Proving the ground-state spin of a seven-site cluster with nine bonds as a site energy varies

The seven sites have one orbital each, and the nine bonds are 1–2–3–4, 5–6–7, 1–3, 1–4, 1–5 and 2–4. The Hamiltonian is H = −t Σ hᵢⱼ + U Σ nᵢ↑nᵢ↓, where hᵢⱼ = Σσ (c†ᵢσ cⱼσ + h.c.) hops along a bond. Here t = −1 and U = 4, so energies are in units of |t|.

Let H(λ) be this Hamiltonian with the energy of sites 2, 3 and 4 lowered by λ. E(S) is the finite model's lowest energy with five electrons and total spin S. Which spin is lowest at each point of 0.5 ≤ λ ≤ 3?

Lower bounds are rounded down, intervals where the spin is proved are rounded inwards, and those that contain a crossing outwards. Percentages come from the printed intervals.

Values on a grid prove nothing in between, but each E is a minimum of functions linear in λ, and so is concave. It therefore lies above the chord through any two lower bounds, between their points, and below the straight line ⟨H(λ)⟩ of any one trial state, whose slope is that state's occupation of the shifted sites, with a minus sign. The lower bounds below come from verified Cholesky factorizations (the numbers of multiplets are 490 for S = 1/2 and 224 for S = 3/2; 0.3 s in all), and the lines from the lowest state at each point, rounded upwards.

λ | E(1/2) ≥ | line above E(1/2) | E(3/2) ≥ | line above E(3/2) | other spins ≥
0.5 | −6.3238 | −5.188 − 2.2714λ | −6.5582 | −5.4086 − 2.2988λ | −5.6962
1.49 | −8.9132 | −4.5787 − 2.9089λ | −8.9158 | −5.2282 − 2.4747λ | −8.0718
1.5 | −8.9423 | −4.5758 − 2.9109λ | −8.9405 | −5.2251 − 2.4768λ | −8.0966
3 | −13.4713 | −4.1199 − 3.1171λ | −13.1486 | −3.5807 − 3.1892λ | −12.0134

The lines above E(1/2) from λ = 1.5 and 3 meet at λ ≈ 2.21096, at a height of −11.0117. The nearest rival chord, under E(3/2), is at −10.9350 there and clears both ends too, so S = 1/2 on that whole interval. Between λ = 1.49 and 1.5, the chord under E(1/2) minus the line −5.2282 − 2.4747λ above E(3/2) goes from 0.002303 to −0.00205, which gives S = 3/2 from 1.49 up to 1.495. Between λ = 1.5 and 1.49, the chord under E(3/2) minus the line −4.5758 − 2.9109λ above E(1/2) goes from 0.00165 to −0.002759, which gives S = 1/2 from 1.5 down to 1.4963. The points were chosen one at a time, each near the middle of a long stretch that was still open. Using every interval's chords and the lines from its two ends, they decide this much:

point added | proved | share of the range left open
0.5 and 3 | S = 3/2 on (0.5, 0.91); S = 1/2 on (2.33, 3) | 57%
1.5 | S = 3/2 on (0.5, 1.485); S = 1/2 on (1.497, 3) | 0.48%
1.49 | S = 3/2 on (0.5, 1.4953); S = 1/2 on (1.4963, 3) | 0.040%

The quartet and the doublet cross somewhere in 1.4953 ≤ λ ≤ 1.4963. At λ = 1.5 their lines' slopes are −2.4768 and −2.9109, so raising λ favours the doublet.